Heisenberg triangular-lattice fragment of five spins with a uniform cavity mode

With Pauli matrices X, Y, Z, and no cut-off on the quanta, whose energy is the unit,
H = h + a†a + gV(a + a†), g = 0.3,
h = X₁ + X₂ + X₃ + X₄ + X₅ + X₁X₂ + Y₁Y₂ + Z₁Z₂ + X₂X₃ + Y₂Y₃ + Z₂Z₃ + X₃X₄ + Y₃Y₄ + Z₃Z₄ + X₃X₅ + Y₃Y₅ + Z₃Z₅ + X₄X₅ + Y₄Y₅ + Z₄Z₅,
V = Z₁ + Z₂ + Z₃ + Z₄ + Z₅.
Enclose the lowest energy E.

Bounds, which may include a small safety margin, are rounded outwards (lower ones down, upper ones up). Gaps come from the printed numbers.

h has the lowest level −8.000. With |A|² = A†A, dropping |a + gV|² leaves h − 0.09V² ≥ −8.090, where
V² = 5 + 2(Z₁Z₂ + Z₁Z₃ + Z₁Z₄ + Z₁Z₅ + Z₂Z₃ + Z₂Z₄ + Z₂Z₅ + Z₃Z₄ + Z₃Z₅ + Z₄Z₅).
The bound ignores the commutators
C = [h, V] = −2i(Y₁ + Y₂ + Y₃ + Y₄ + Y₅),
D = [V, C] = −4(X₁ + X₂ + X₃ + X₄ + X₅),
C†C = 20 + 8(Y₁Y₂ + Y₁Y₃ + Y₁Y₄ + Y₁Y₅ + Y₂Y₃ + Y₂Y₄ + Y₂Y₅ + Y₃Y₄ + Y₃Y₅ + Y₄Y₅).

Eigenstates have ⟨[H, Va]⟩ = ⟨(C − V)a − gV²⟩ = 0. Adding cg times this and its adjoint turns the square into |a + g(1 − c)V − gcC|², and leaves h − g²[(1 + c²)V² − c(1 − c)D + c²C†C]. Its lowest level, a lower bound on E for any c, is at least −8.063 at c = 0.1, −8.055 at 0.15, −8.051 at 0.2, −8.051 at 0.25 and −8.055 at 0.3 (near the best of eleven values tried, 10 ms in all). For c = 0.2 the operator is
h − 0.0936V² + 0.0144D − 0.0036C†C = −0.54 + 0.9424(X₁ + X₂ + X₃ + X₄ + X₅) + X₁X₂ + X₂X₃ + X₃X₄ + X₃X₅ + X₄X₅ + 0.9712(Y₁Y₂ + Y₂Y₃ + Y₃Y₄ + Y₃Y₅ + Y₄Y₅) + 0.8128(Z₁Z₂ + Z₂Z₃ + Z₃Z₄ + Z₃Z₅ + Z₄Z₅) − 0.0288(Y₁Y₃ + Y₁Y₄ + Y₁Y₅ + Y₂Y₄ + Y₂Y₅) − 0.1872(Z₁Z₃ + Z₁Z₄ + Z₁Z₅ + Z₂Z₄ + Z₂Z₅).

The adiabatic bound works with the coordinate q = (a + a†)/2 instead. The zero-point energy of an oscillator of frequency κ gives a†a ≥ (1 − κ²)q² − (1 − κ)/2, and what is left can be minimized at each q. The lowest level of h + 0.6qV is concave in q, so it lies above its chords, and its slope is at most 3 in size. At q = 0, ±0.25, …, ±1.75 it is at least −8.001, −8.012, −8.045, −8.097, −8.167, −8.251, −8.346, −8.451. With κ = 0.7 the worst piece is −8.001 − 0.044q + 0.51q² − 0.15, at q ≈ 0.043, so E ≥ −8.152. A finer and wider grid gives −8.061 at κ = 0.88, and a coherent state at q = 0 gives E ≤ −7.999.

Ritz gives −8.02970 with 1 quantum and −8.030591 with 2. From below, E ≥ x if every 32×32 pivot Fₙ = h + n − x − (n + 1)g²VFₙ₊₁⁻¹V is positive, where a completed square shows Fₙ ≥ n/2 for large n. With that and Ritz at 20 quanta, E is in [−8.0306173, −8.0306172] (50 ms). Relative to the shift from h's level (≈ 0.0306) the gaps are 194% (square), 67% (commutator) and 99% (adiabatic).

uncertified means | h | V² | D | C†C
lowest level at c = 0 | −8.00 | 1.00 | 4.00 | 4.00
at c = 0.2 | −8.00 | 1.00 | 4.00 | 4.00
Ritz state, with ⟨a†a⟩ ≈ 0.011 | −7.98 | 1.00 | 3.92 | 4.00

As g varies, with the lower bounds on the left:
g | square | commutator (c) | adiabatic (κ) | E | coherent state
0.075 | −8.006 | −8.004 (0.2) | −8.004 (0.993) | [−8.002, −8.001] | −7.999
0.15 | −8.023 | −8.013 (0.2) | −8.016 (0.97) | [−8.008, −8.007] | −7.999
0.225 | −8.051 | −8.029 (0.2) | −8.031 (0.94) | [−8.018, −8.017] | −7.999
0.3 | −8.090 | −8.051 (0.2) | −8.061 (0.88) | [−8.031, −8.030] | −7.999
0.45 | −8.203 | −8.114 (0.2) | −8.151 (0.7) | [−8.071, −8.070] | −7.999
0.6 | −8.360 | −8.202 (0.2) | −8.278 (0.45) | [−8.131, −8.130] | −7.999